Model of an ion on its third red and first blue sidebands with a Kerr term: bounds on ⟨σz⟩

A doublet (σz = ±1, σ₊ = σ₋† = |↑⟩⟨↓|) couples to an untruncated oscillator a. In units of a's quantum,
H = a†a + 2.5σz + 0.2a†²a² + 0.15(a³σ₊ + a†³σ₋) + 0.2(a†σ₊ + aσ₋).
Enclose ⟨σz⟩ in the lowest of the states that H connects to |0,↓⟩ (no quanta).

Bounds are rounded outwards (lower ones down, upper ones up), and pivots are rounded down. Widths come from the printed numbers.

a³σ₊ annihilates |0,↓⟩, and a†σ₊ and a†³σ₋ alternately generate |0,↓⟩, |1,↑⟩, |4,↓⟩, |5,↑⟩, |8,↓⟩, …. In this chain d(n) = ⟨n|H|n⟩ and β(n) = ⟨n−1|H|n⟩², counting sites from 0.
|4j,↓⟩: d(2j) = 4j − 2.5 + 0.2(4j)(4j−1) = 3.2j² + 3.2j − 2.5, β(2j) = 0.0225(4j)(4j−1)(4j−2).
|4j+1,↑⟩: d(2j+1) = (4j+1) + 2.5 + 0.2(4j+1)(4j) = 3.2j² + 4.8j + 3.5, β(2j+1) = 0.04(4j+1).
Thus d = −2.5, 3.5, 3.9, 11.5, 16.7, 25.9, 35.9, 46.7, … and β = 0, 0.04, 0.54, 0.2, 7.56, 0.36, 29.7, 0.52, ….

The lowest state is a trial state for H + εσz, whose lowest level therefore obeys E(ε) ≤ E(0) + ε⟨σz⟩. So E(0) is needed from above, and E(±ε) from below. The state ψ = (200, −7, 1) has Σψ² = 40050 and Σdψ² = −100000 + 171.5 + 3.9 = −99824.6, and the links subtract 2(1400√0.04 + 7√0.54) ≥ 570.2, so ⟨H⟩ ≤ (−99824.6 − 570.2)/40050 ≤ −2.5067. Its own value of σz, (−40000 + 49 − 1)/40050 ≈ −0.998, is no bound.

For ε = 0.05, d(2j) = 3.2j² + 3.2j − 2.55 and d(2j+1) = 3.2j² + 4.8j + 3.55. For any weight q > 0, a link can lower the energy by at most qψ(n)² + (β/q)ψ(n−1)², by a completed square. So H ≥ diag R, with R(n) = d(n) − q(n) − β(n+1)/q(n+1) and q(0) = 0. The weights q(2j) = 0.2(4j)(4j−1) and q(2j+1) = 2.5(4j+1) give
R(2j) = 3.2j² + 3.2j − 2.55 − 0.2(4j)(4j−1) − 0.016 = 4j − 2.566,
R(2j+1) = 3.2j² + 4.8j + 3.55 − 2.5(4j+1) − 0.1125(4j+2) = 3.2j² − 5.65j + 0.825.
Beyond site 3, R(n) ≥ R(5) = 2.325 ≥ x = −2.5568, so there the pivots of H − x, eliminated inwards by p(n) = d(n) − x − β(n+1)/p(n+1), are at least q(n). From q(4) = 11.2, rounding down:
p(3): 14.1068 − 7.56/11.2 → 13.4318
p(2): 6.4068 − 0.2/13.4318 → 6.3919
p(1): 6.1068 − 0.54/6.3919 → 6.0223
p(0): 0.0068 − 0.04/6.0223 → 0.0001
All are positive, so E(0.05) ≥ −2.5568.

For ε = −0.05, d(2j) = 3.2j² + 3.2j − 2.45 and d(2j+1) = 3.2j² + 4.8j + 3.45. The same q gives R(2j) = 4j − 2.466 and R(2j+1) = 3.2j² − 5.65j + 0.725. Beyond site 3, R(n) ≥ R(5) = 2.225 ≥ x = −2.457, and from q(4) = 11.2:
p(3): 13.907 − 7.56/11.2 → 13.232
p(2): 6.407 − 0.2/13.232 → 6.3918
p(1): 5.907 − 0.54/6.3918 → 5.8225
p(0): 0.007 − 0.04/5.8225 → 0.0001
So E(−0.05) ≥ −2.457.

Hence ⟨σz⟩ ≥ (−2.5568 + 2.5067)/0.05 = −1.002 (which is trivial) and ⟨σz⟩ ≤ (−2.5067 + 2.457)/0.05 = −0.994. With more digits in the energies:
last site kept | ε | lower | upper | width/range of σz
1 | ±0.1 | −1.0003 | −0.9949 | 0.0027
1 | ±0.01 | −1.024 | −0.971 | 0.027
1 | ±0.001 | −1.26 | −0.73 | 0.27
3 | ±0.1 | −0.99780 | −0.99764 | 8.0e-5
3 | ±0.01 | −0.997731 | −0.997712 | 9.5e-6
3 | ±0.001 | −0.997734 | −0.997709 | 1.3e-5
5 | ±0.1 | −0.99780 | −0.99764 | 8.0e-5
5 | ±0.01 | −0.997730 | −0.997713 | 8.5e-6
5 | ±0.001 | −0.9977226 | −0.9977207 | 9.5e-7

The curvature −E″(0) ≈ 0.0015 adds about 0.0015|ε| to the width at small ε, while errors in the energies are divided by |ε|. From the row with last site 5 and ε = ±0.001, −0.9977226 ≤ ⟨σz⟩ ≤ −0.9977207.